The saturation field of a Heisenberg magnet on a strip of four triangles

Site i has spin sᵢ and spin vector Sᵢ (ħ = 1). When −BΣᵢ Sᵢᶻ is added, the fully polarized state is a ground state exactly when B ≥ B*. Enclose B* for
  (a) H = 2S₁·S₂ + S₁·S₃ + 3S₂·S₃ + S₂·S₄ + S₃·S₄ + S₃·S₅ + 3S₄·S₅ + S₄·S₆ + 2S₅·S₆, with all spins 1/2
  (b) H = 4S₁·S₂ + 3S₁·S₃ + S₂·S₃ + S₂·S₄ + S₃·S₄ + S₃·S₅ + S₄·S₅ + 3S₄·S₆ + 4S₅·S₆, with all spins 1/2
  (c) H = 2S₁·S₂ + S₁·S₃ + S₂·S₃ + 2S₂·S₄ + 2S₃·S₄ + 2S₃·S₅ + S₄·S₅ + S₄·S₆ + 2S₅·S₆, with all spins 1

Bounds are rounded outwards (lower ones down, upper ones up). Percentages come from the rounded numbers as printed.

(a) Put nᵢ = sᵢ − Sᵢᶻ ≥ 0 and let J be the couplings. Counted from the polarized state, the energy is Σ Jnᵢnⱼ + Σ (B − Σⱼ Jsⱼ)nᵢ plus the transverse exchange. With |A|² = A†A, that exchange is the cross part of W/2, where
  W = (1/7)|7S₁⁺ + 2S₂⁺ + S₃⁺|² + (1/7)|S₄⁺ + 2S₅⁺ + 7S₆⁺|² + (1/168)|24S₂⁺ + 19S₃⁺ + 7S₄⁺|² + (1/168)|7S₃⁺ + 19S₄⁺ + 24S₅⁺|² + (1/204)|17S₃⁺ − 7S₄⁺|² + (20/17)|S₄⁺|².
The rest of W is Σ κᵢSᵢ⁻Sᵢ⁺, and Sᵢ⁻Sᵢ⁺ = nᵢ(2sᵢ + 1 − nᵢ) ≤ 2sᵢnᵢ. Both W and Σ Jnᵢnⱼ are nonnegative and can be dropped. So no number of flips lowers the energy once B ≥ Σⱼ Jsⱼ + κᵢsᵢ at every site:
site | Σⱼ Jsⱼ | κᵢ | field
1 | 3/2 | 7 | 5
2 | 3 | 4/7 + 24/7 = 4 | 5
3 | 3 | 1/7 + 361/168 + 7/24 + 17/12 = 4 | 5
4 | 3 | 1/7 + 7/24 + 361/168 + 49/204 + 20/17 = 4 | 5
5 | 3 | 4/7 + 24/7 = 4 | 5
6 | 3/2 | 7 | 5
So B* ≤ 5.

One magnon, made by Σ uᵢSᵢ⁻, lowers the energy if B < Σ Jsᵢsⱼ(uᵢ − uⱼ)²/Σ sᵢuᵢ². With u = (−1, 5, −4, −4, 5, −1),
  B* ≥ [6² + (1/2)·3² + 2·9²]/[1² + 5² + 4²] = 135/28 ≥ 4.8214.

Hence 4.8214 ≤ B* ≤ 5, a gap of 3.7% of the lower bound. Numerically (uncertified) B* ≈ 4.8229, so the upper bound has over 99% of the slack.

(b) Now
  W = (1/5)|5S₁⁺ + 4S₂⁺ + 3S₃⁺|² + (1/5)|3S₄⁺ + 4S₅⁺ + 5S₆⁺|² + (1/70)|14S₂⁺ − 7S₃⁺ + 5S₄⁺|² + (1/14)|7S₃⁺ + 3S₄⁺ + 2S₅⁺|² + (16/245)|7S₄⁺ − 4S₅⁺|² + (72/49)|S₅⁺|².
It is enough that B reach these fields:
site | Σⱼ Jsⱼ | κᵢ | field
1 | 7/2 | 5 | 6
2 | 3 | 16/5 + 14/5 = 6 | 6
3 | 3 | 9/5 + 7/10 + 7/2 = 6 | 6
4 | 3 | 9/5 + 5/14 + 9/14 + 16/5 = 6 | 6
5 | 3 | 16/5 + 2/7 + 256/245 + 72/49 = 6 | 6
6 | 7/2 | 5 | 6
So B* ≤ 6.

With u = (3, −2, −2, 2, 2, −3),
  B* ≥ [(7/2)·5² + (3/4)·4²]/[3² + 2·2²] = 199/34 ≥ 5.8529.

Hence 5.8529 ≤ B* ≤ 6, a gap of 2.5% of the lower bound. Numerically B* ≈ 5.8558, so the upper bound has 98% of the slack.

(c) Now
  W = (1/6)|6S₁⁺ + 2S₂⁺ + S₃⁺|² + (2/15)|5S₂⁺ + S₃⁺ + 3S₄⁺|² + (1/6)|S₄⁺ + 2S₅⁺ + 6S₆⁺|² + (2/15)|3S₃⁺ + S₄⁺ + 5S₅⁺|² + (3/50)|5S₃⁺ + 4S₄⁺|² + (27/50)|S₄⁺|².
It is enough that B reach these fields:
site | Σⱼ Jsⱼ | κᵢ | field
1 | 3 | 6 | 9
2 | 5 | 2/3 + 10/3 = 4 | 9
3 | 6 | 1/6 + 2/15 + 6/5 + 3/2 = 3 | 9
4 | 6 | 6/5 + 1/6 + 2/15 + 24/25 + 27/50 = 3 | 9
5 | 5 | 2/3 + 10/3 = 4 | 9
6 | 3 | 6 | 9
So B* ≤ 9.

With u = (−2, 3, 6, −6, −3, 2),
  B* ≥ [4·5² + 2·8² + 2·3² + 4·9² + 2·12²]/[2·2² + 2·3² + 2·6²] = 429/49 ≥ 8.7551.

Hence 8.7551 ≤ B* ≤ 9, a gap of 2.8% of the lower bound. Numerically B* ≈ 8.7644, so the upper bound has 96% of the slack.